Casimir bounds for Mn₁₄Cr₂ as a trivalent cage of 6 quadrilaterals, 2 pentagons and 2 heptagons

Sites 1…12, 14, 15 are Mn²⁺ (s = 5/2); sites 13, 16 are Cr³⁺ (s = 3/2). H = Σ J Sᵢ·Sⱼ over 24 bonds (model values, cm⁻¹):
J = 12 on 13–16
J = 8 on 11–16, 12–13, 13–14, 15–16
J = 1 on the path 1–2–…–12, 1–6, 1–8, 2–5, 3–14, 4–12, 7–10, 9–15, 14–15
Bound E₀, the lowest of its 1.3×10¹² energies, by splitting H into solvable pieces.

Bounds, including those in the coupled state's steps, are rounded outwards (lower ones down, upper ones up). Gaps, the slack and its shares come from the printed numbers.

If H is a sum of pieces, E₀ is at least the sum of their lowest eigenvalues. S(A) sums the spins on the sites A, so S(A)² = Σ s(s+1) + 2Σ Sᵢ·Sⱼ. Two such spins of sizes a and b, coupled to c (written a ⊗ b → c), have S(A)·S(B) = [c(c+1) − a(a+1) − b(b+1)]/2. Images are under the 4 symmetries generated by (2 8)(3 9)(4 10)(5 7)(11 12)(13 16)(14 15) and (1 6)(2 7)(3 10)(4 9)(5 8)(11 14)(12 15)(13 16).

Minimizing each bond, E₀ ≥ −19×(5/2)×(5/2 + 1) − 4×8×(3/2)×(5/2 + 1) − 12×(3/2)×(3/2 + 1) = −379.25. That would need S₁·S(2,6,8) = −3×8.75 = −26.25, below its minimum −21.25.

A star is a site with some of its neighbours. A linear program shares the couplings among stars:
  0.5 S₁·S(2,6,8) ≥ −0.5×(5/2)×(15/2 + 1) = −10.625; likewise S₆·S(1,5,7)
  0.5 S₂·S(1,3,5) ≥ −0.5×(5/2)×(15/2 + 1) = −10.625; likewise S₅·S(2,4,6), S₇·S(6,8,10) and S₈·S(1,7,9)
  0.5 S₃·S(2,4,14) ≥ −0.5×(5/2)×(15/2 + 1) = −10.625; likewise S₄·S(3,5,12), S₉·S(8,10,15) and S₁₀·S(7,9,11)
  0.5 S₁₁·S(10,12,16) ≥ −0.5×(5/2)×(13/2 + 1) = −9.375; likewise S₁₂·S(4,11,13), S₁₄·S(3,13,15) and S₁₅·S(9,14,16)
  6 S₁₃·S(12,14,16) ≥ −6×(3/2)×(13/2 + 1) = −67.5; likewise S₁₆·S(11,13,15)
  1.5 S₁₃·S(12,14) ≥ −1.5×(3/2)×(5 + 1) = −13.5; likewise S₁₆·S(11,15)
Pairs in several pieces get their full J: 2×0.5 = 1 on 1–2, 1–6, 2–3, 2–5, 3–4, 3–14, 11–12; 6 + 1.5 + 0.5 = 8 on 11–16; 2×6 = 12 on 13–16 (and pairs equivalent by symmetry). So E₀ ≥ −2×10.625 − 4×10.625 − 4×10.625 − 4×9.375 − 2×67.5 − 2×13.5 = −305.75. Bicliques such as S(1,5)·S(2,6) gain nothing.

Any state's mean energy bounds E₀ from above. A collinear state with 2, 4, 6, 8, 10, 11, 13, 15 down frustrates 3–14, 10–11 and gives −4×30 − 27 − 17×6.25 + 2×6.25 = −240.75. In a coupled state Sᵢ acts as gᵢS(A) (projection theorem), with g = 1 at first. Joining A to B adds the energy K times the product S(A)·S(B), where K = Σ J gᵢgⱼ over the bonds between them:
  Align S(2,4,6) to 15/2: g = 1/3.
  Align S(3,7,9) to 15/2: g = 1/3.
  Align S(11,13,15) to 13/2: g = 3/13 for s = 3/2 and 5/13 for s = 5/2.
  Align S(12,14,16) to 13/2: g = 3/13 for s = 3/2 and 5/13 for s = 5/2.
  S(3,7,9) with S₁₀, 15/2 ⊗ 5/2 → 5: product (30 − 63.75 − 8.75)/2 = −21.25, K = 2×1×(1/3) = 2/3, energy −85/6; g scales by (63.75 − 21.25)/30 = 17/12 and −5/12.
  S₁ with S(3,7,9,10), 5/2 ⊗ 5 → 15/2: product (63.75 − 8.75 − 30)/2 = 12.5, K = 0, energy 0; g scales by (8.75 + 12.5)/63.75 = 1/3 and 2/3.
  S(1,3,7,9,10) with S₈, 15/2 ⊗ 5/2 → 5: product (30 − 63.75 − 8.75)/2 = −21.25, K = 1×(1/3) + 2×1×(17/54) = 26/27, energy −1105/54; g scales by (63.75 − 21.25)/30 = 17/12 and −5/12.
  S(1,3,7,8,9,10) with S₅, 5 ⊗ 5/2 → 15/2: product (63.75 − 30 − 8.75)/2 = 12.5, K = 0, energy 0; g scales by (30 + 12.5)/63.75 = 2/3 and 1/3.
  S(1,3,5,7,8,9,10) with S(2,4,6), 15/2 ⊗ 15/2 → 0: product (0 − 63.75 − 63.75)/2 = −63.75, K = 2×1×(17/54)×(1/3) + 3×1×(289/972)×(1/3) + 3×1×(1/3)×(1/3) = 817/972, energy < −53.584.
  S(11,13,15) with S(12,14,16), 13/2 ⊗ 13/2 → 0: product (0 − 48.75 − 48.75)/2 = −48.75, K = 2×1×(5/13)×(5/13) + 4×8×(3/13)×(5/13) + 12×(3/13)×(3/13) = 638/169, energy −4785/26.
So E₀ ≤ −85/6 − 1105/54 − 53.584 − 4785/26 < −272.25, with S = 0.

method | certified E₀ | relative gap to −280.76
24 bonds | ≥ −379.25 | 35%
+ 64 stars | ≥ −305.75 | 8.9%
+ 6 bicliques | ≥ −305.75 | 8.9%
+ mixtures of S(A)², S(B)², S(A)·S(B) on pairs, ≤ 6 connected sites, stars or bicliques (0.6 s) | ≥ −297.44 | 5.9%
SDP, ⟨O†O⟩ ≥ 0 for O linear in the spins (36 moments, <0.1 s) | ≥ −367.88 | 31%
SDP, O quadratic (1920 moments, 6 s) | ≥ −282.22 | 0.52%
collinear | ≤ −240.75 | 14%
coupled | ≤ −272.25 | 3.0%
matrix-product state (80 multiplets kept, S = 0, 5 s) | ≤ −280.76 | 0

Uncertified ⟨Sᵢ·Sⱼ⟩, averaged over images, in the matrix-product state (coupled state in brackets): −6.79 (−6.79) on 1–2, −6.99 (−6.69) on 1–6, −6.91 (−6.79) on 2–3, −6.84 (−6.89) on 2–5, −6.10 (−6.70) on 3–4, −2.87 (0.00) on 3–14, −6.89 (−7.21) on 11–12, −4.32 (−4.33) on 11–16, −2.47 (−2.60) on 13–16. The last split's slack, −280.76 + 305.75 = 24.99, divides among its pieces by how far their means in that state (from unrounded correlations) exceed their minima:
piece | mean | minimum | share with images
0.5 S₃·S(2,4,14) | −7.94 | −10.625 | 43%
0.5 S₁₁·S(10,12,16) | −7.04 | −9.375 | 37%
6 S₁₃·S(12,14,16) | −66.65 | −67.5 | 7%
0.5 S₂·S(1,3,5) | −10.27 | −10.625 | 6%
1.5 S₁₃·S(12,14) | −12.95 | −13.5 | 4%
0.5 S₁·S(2,6,8) | −10.29 | −10.625 | 3%